Six quantum particles joined as a network of 8 bonds: bounds from springs

Six distinguishable particles of mass 1, except that number 6 has mass 2, move in the three-dimensional continuum at zero total momentum. They are bonded along 12, 15, 23, 26, 34, 45, 46, 56, and H = Σpᵢ²/2mᵢ + Σ_bonds v(r), with ħ = 1. Bound the ground-state energy E for v = −1/r and v = r³.

Bounds are rounded outwards (lower ones down, upper ones up), and the constants in their formulas in the safe direction. Percentages come from the printed numbers.

If the kinetic energy is at least Σap², with each p conjugate to its bond, then E is at least the sum of the lowest levels e(a) of ap² + v. The naive split divides each particle's 1/2m equally among its bonds. Any springs kr²/2 on the bonds give a split that wastes nothing: if their ground state has ⟨r²⟩ = (3/2)D on a bond, then a = kD²/2 and p = Σₗ⟨rₗ·r⟩pₗ/⟨r²⟩ (optimized Hall–Post). In the tables D, a and e are rounded down in turn, and sums count each bond of a row. For k = 1 the normal modes' z = ω² solve (2z − 5)(z² − 6z + 7)² = 0, and are 1.59, 1.59, 2.50, 4.41, 4.41, so Σω = ΣD ≈ 8.30.
bonds | naive a | D | a
12, 23 | 1/4 + 1/6 = 5/12 | 1.140782 | 0.650691
15, 34 | 1/4 + 1/6 = 5/12 | 1.140782 | 0.650691
26 | 1/6 + 1/12 = 1/4 | 0.920229 | 0.423410
45 | 1/6 + 1/6 = 1/3 | 1.045107 | 0.546124
46, 56 | 1/6 + 1/12 = 1/4 | 0.886619 | 0.393046

For v = −1/r, scaling gives e(a) = −0.25/a. The best springs obey k ∝ 1/D^(3/2), solved by iteration (0.05 s) and rounded.
bond | naive e | e at k = 1 | tuned k | D | a | e
12 (×2) | −0.6000 | −0.3843 | 0.46 | 1.6083 | 0.5949 | −0.4203
15 (×2) | −0.6000 | −0.3843 | 0.47 | 1.5813 | 0.5876 | −0.4255
26 | −1.0000 | −0.5905 | 0.83 | 1.0844 | 0.4880 | −0.5123
45 | −0.7500 | −0.4578 | 0.7 | 1.2113 | 0.5135 | −0.4869
46 (×2) | −1.0000 | −0.6361 | 1 | 0.9568 | 0.4577 | −0.5463
Summing over bonds gives E ≥ −6.1500 (naive), −3.8577 (k = 1) and −3.7834 (tuned k). Parabolas α + 0.114 kr²/2 that touch v lie above it, so envelope theory gives Σα + (3/2)Σω ≤ −5.0378 + 9.9419 × √0.114, and E ≤ −1.6810. A Gaussian with variances sD has ⟨H⟩ ≤ 2.4855/s − 5.6497/√s, so E ≤ −3.2105 at s = 0.774. Write it as exp(−ρ²/4s). Any function of this hyperradius ρ sees at most −0.66280∇² − 20.765/ρ in 15 dimensions, the operator that reproduces those terms, so E ≤ −3.3191. A sum of 50 Gaussians reaches −3.5383 (10 s).
Thus −3.7834 ≤ E ≤ −3.5383. Relative to the best upper bound, the three splits fall short by 74%, 9.0% and 6.9%, and the envelope misses by 52%. Tuning the springs closes 23% of the gap left at k = 1.

For v = r³, scaling gives e(a) ≥ 3.45056 a^(3/5). The best springs obey k ∝ √D, solved by iteration (0.05 s) and rounded.
bond | naive e | e at k = 1 | tuned k | D | a | e
12 (×2) | 2.040 | 2.66633 | 1 | 1.147092 | 0.657910 | 2.68404
15 (×2) | 2.040 | 2.66633 | 1 | 1.147979 | 0.658927 | 2.68653
26 | 1.501 | 2.06037 | 0.91 | 0.952065 | 0.412424 | 2.02813
45 | 1.784 | 2.40029 | 0.97 | 1.069211 | 0.554457 | 2.42220
46 (×2) | 1.501 | 1.97040 | 0.9 | 0.922047 | 0.382576 | 1.93874
Summing over bonds gives E ≥ 14.447 (naive), 19.06678 (k = 1) and 19.06895 (tuned k). Parabolas α + 2.99 kr²/2 that touch v lie below it, so envelope theory gives Σα + (3/2)Σω ≥ −3.527 + 12.230 × √2.99, and E ≥ 17.620. A Gaussian with variances sD has ⟨H⟩ ≤ 3.0576/s + 55.676 s^(3/2), so E ≤ 19.133 at s = 0.266. Functions of its hyperradius see at most −0.81536∇² + 0.91356 ρ³ in 15 dimensions, so E ≤ 19.115. A sum of 50 Gaussians reaches 19.089 (3.0 s).
Thus 19.06895 ≤ E ≤ 19.089. Relative to the best upper bound, the three splits fall short by 24%, 0.12% and 0.11%, and the envelope misses by 7.7%. Tuning the springs closes 10% of the gap left at k = 1.